Stretching zero-point energy of 1,1,1-trichloropropane

Consider the 5 bonds to hydrogen of 1,1,1-trichloropropane (SMILES CCC(Cl)(Cl)Cl), leaving out all other motion: 1 and 2 are C–H (1.102 Å, a = 1.94 Å⁻¹); 3 and 4 are C–H (1.100 Å, a = 1.92 Å⁻¹); 5 is C–H (1.101 Å, a = 1.93 Å⁻¹). With Δrᵢ a bond's extension and aᵢ its Morse parameter, let xᵢ = aᵢΔrᵢ ∈ ℝ, pᵢ = −i∂/∂xᵢ and yᵢ = 1 − exp(−xᵢ). Wilson's kinetic matrix and B3LYP/def2-SVP force constants, rounded and without couplings under 0.4%, give symmetric matrices g and f. In cm⁻¹, H = p·gp + y·fy, with

p·gp = 68.2(p₁² + p₂²) + 66.8(p₃² + p₄²) + 67.5p₅² − 3.1p₁p₂ − 3.3p₃p₄ − 3.2(p₃p₅ + p₄p₅),
y·fy = 35200(y₁² + y₂²) + 36600(y₃² + y₄²) + 35900y₅² + 350y₁y₂ + 300(y₃y₅ + y₄y₅).

Bound its lowest eigenvalue E. All claims are about this model, not about experiment.

Bounds, including any figure marked "at least", are rounded outwards (lower ones down, upper ones up); within lower bounds, ε and d·η/2 are rounded up, and the bonds' energies down, while the full N is shrunk slightly. The percentages below come from the printed numbers.

Uncoupled, each bond would be a Morse oscillator with energy √(gᵢᵢfᵢᵢ) − gᵢᵢ/4, in all 2·1532.3499 + 2·1546.9112 + 1539.8042 = 7698.3264. Since |2gᵢⱼpᵢpⱼ| ≤ ε(gᵢᵢpᵢ² + gⱼⱼpⱼ²) for ε = |gᵢⱼ|/√(gᵢᵢgⱼⱼ), and likewise for f, paying for the cross terms leaves the shares (0.977, 0.977, 0.951, 0.951, 0.952) of the gᵢᵢ and (0.995, 0.995, 0.995, 0.995, 0.99) of the fᵢᵢ. So E ≥ 2·1510.98 + 2·1505.12 + 1495.18 = 7527.38, and with one quantum in bond 5 the next level is at least 10421.35.

Completing a square with any vector field F(x) gives p·gp ≥ div F − F·g⁻¹F. Take F = N(y − η) for a matrix N with diagonal d, so that div F = Σdᵢ(1 − yᵢ), and put η = f⁻¹d/2. What remains is a quadratic form, and

E ≥ tr N − d·η/2 whenever f − Nᵀg⁻¹N ⪰ 0.

For N = diag(1535.4, 1535.4, 1528.3, 1528.3, 1525.3) that matrix has the pivots 615, 8.69, 1590, 1100, 10.1, and E ≥ 7652.7 − 81.17. The choice N = √(gf) makes the matrix vanish. Its trace is half the sum of the harmonic frequencies 3054.7, 3071.0, 3126.0, 3145.8, 3165.6, which before their rounding is at least 7781.5460. It has d = (1549.25, 1549.25, 1563.34, 1563.34, 1556.37) and η = (0.0219, 0.0219, 0.0213, 0.0213, 0.0215), whose unrounded values give d·η/2 ≤ 83.9054. A rounded version that passes the test exactly is N = [1549.24, −13.76, 0, 0, 0; −13.76, 1549.24, 0, 0, 0; 0, 0, 1563.33, −19.47, −15.38; 0, 0, −19.47, 1563.33, −15.38; 0, 0, −15.62, −15.62, 1556.36], which gives 7697.595.

From above, take the product of exp(−bᵢ(1 − mᵢ)xᵢ + bᵢyᵢ), with b = (22.72, 22.72, 23.41, 23.41, 23.06) and means ⟨y⟩ = m = (0.0219, 0.0219, 0.0213, 0.0213, 0.0215). Its energy is 3807.59 (kinetic) + 3807.17 (variances) + 84.01 (m·fm). Ritz's method multiplies it by polynomials in y. Each distance below is to the best opposite bound, 7697.649093 or 7697.649094, relative to the anharmonic correction 83.9054.

method | bound | distance | time
N diagonal | ≥ 7571.53 | 150% | 30 ms
N on bonds that meet (13 entries) | ≥ 7697.6406 | 0.010% | 20 ms
N full (25 entries) | ≥ 7697.6406 | 0.010% | 10 ms
degree 0 (1 function) | ≤ 7698.8 | 1.4% | 30 ms
degree 2 (21 functions) | ≤ 7697.666 | 0.020% | 30 ms
degree 4 (126 functions) | ≤ 7697.649118 | 3.0×10⁻⁵% | 40 ms
degree 6 (462 functions) | ≤ 7697.649094 | 1.2×10⁻⁶% | 40 ms

Temple's inequality, with the variance 0.001516 at degree 6 and the next level's bound 10421.35, gives E ≥ 7697.649093. That beats the full N. So 7697.649093 ≤ E ≤ 7697.649094 for 1,1,1-trichloropropane, and the uncoupled value is too high by at least 0.67.

Forcing some entries of N to zero, and maximizing its trace again, shows what the 5 kinds of pair with the largest |NᵢⱼNⱼᵢ| are worth; the loss is the fall in the lower bound. Couplings are relative to the geometric mean of the diagonal, and the correlation of the y's is the Ritz state's.

pairs | bonds | in g | in f | correlation | loss
(3,4) | C–H, C–H | −0.025 | 0 | −0.012 | 38
(3,5) (4,5) | C–H, C–H | −0.024 | 0.004 | −0.014 | 43
(1,2) | C–H, C–H | −0.023 | 0.005 | −0.014 | 27
(1,3) (2,4) | C–H, C–H | 0 | 0 | 0.000 | <0.3
(1,4) (2,3) | C–H, C–H | 0 | 0 | 0.000 | <0.3

For other masses, recalculate the full N, and the Ritz value at degree 6 with b and m adapted to the new g. A deuteron on bond 1 makes g₁₁ = 36.75 and 7293.2988 ≤ E ≤ 7293.3077. A deuteron on bond 3 makes g₃₃ = 35.99 and 7289.1269 ≤ E ≤ 7289.1365. A deuteron on bond 5 makes g₅₅ = 36.37 and 7291.0579 ≤ E ≤ 7291.0674. In this model deuterium therefore prefers bond 3 (C–H), by at least 1.9 cm⁻¹.

Gaps and ratios use the printed bounds unless stated. Intermediate decimals and uncertified values are each rounded from full precision. The final lower bound is from Temple's inequality. The rounded N that is printed proves less.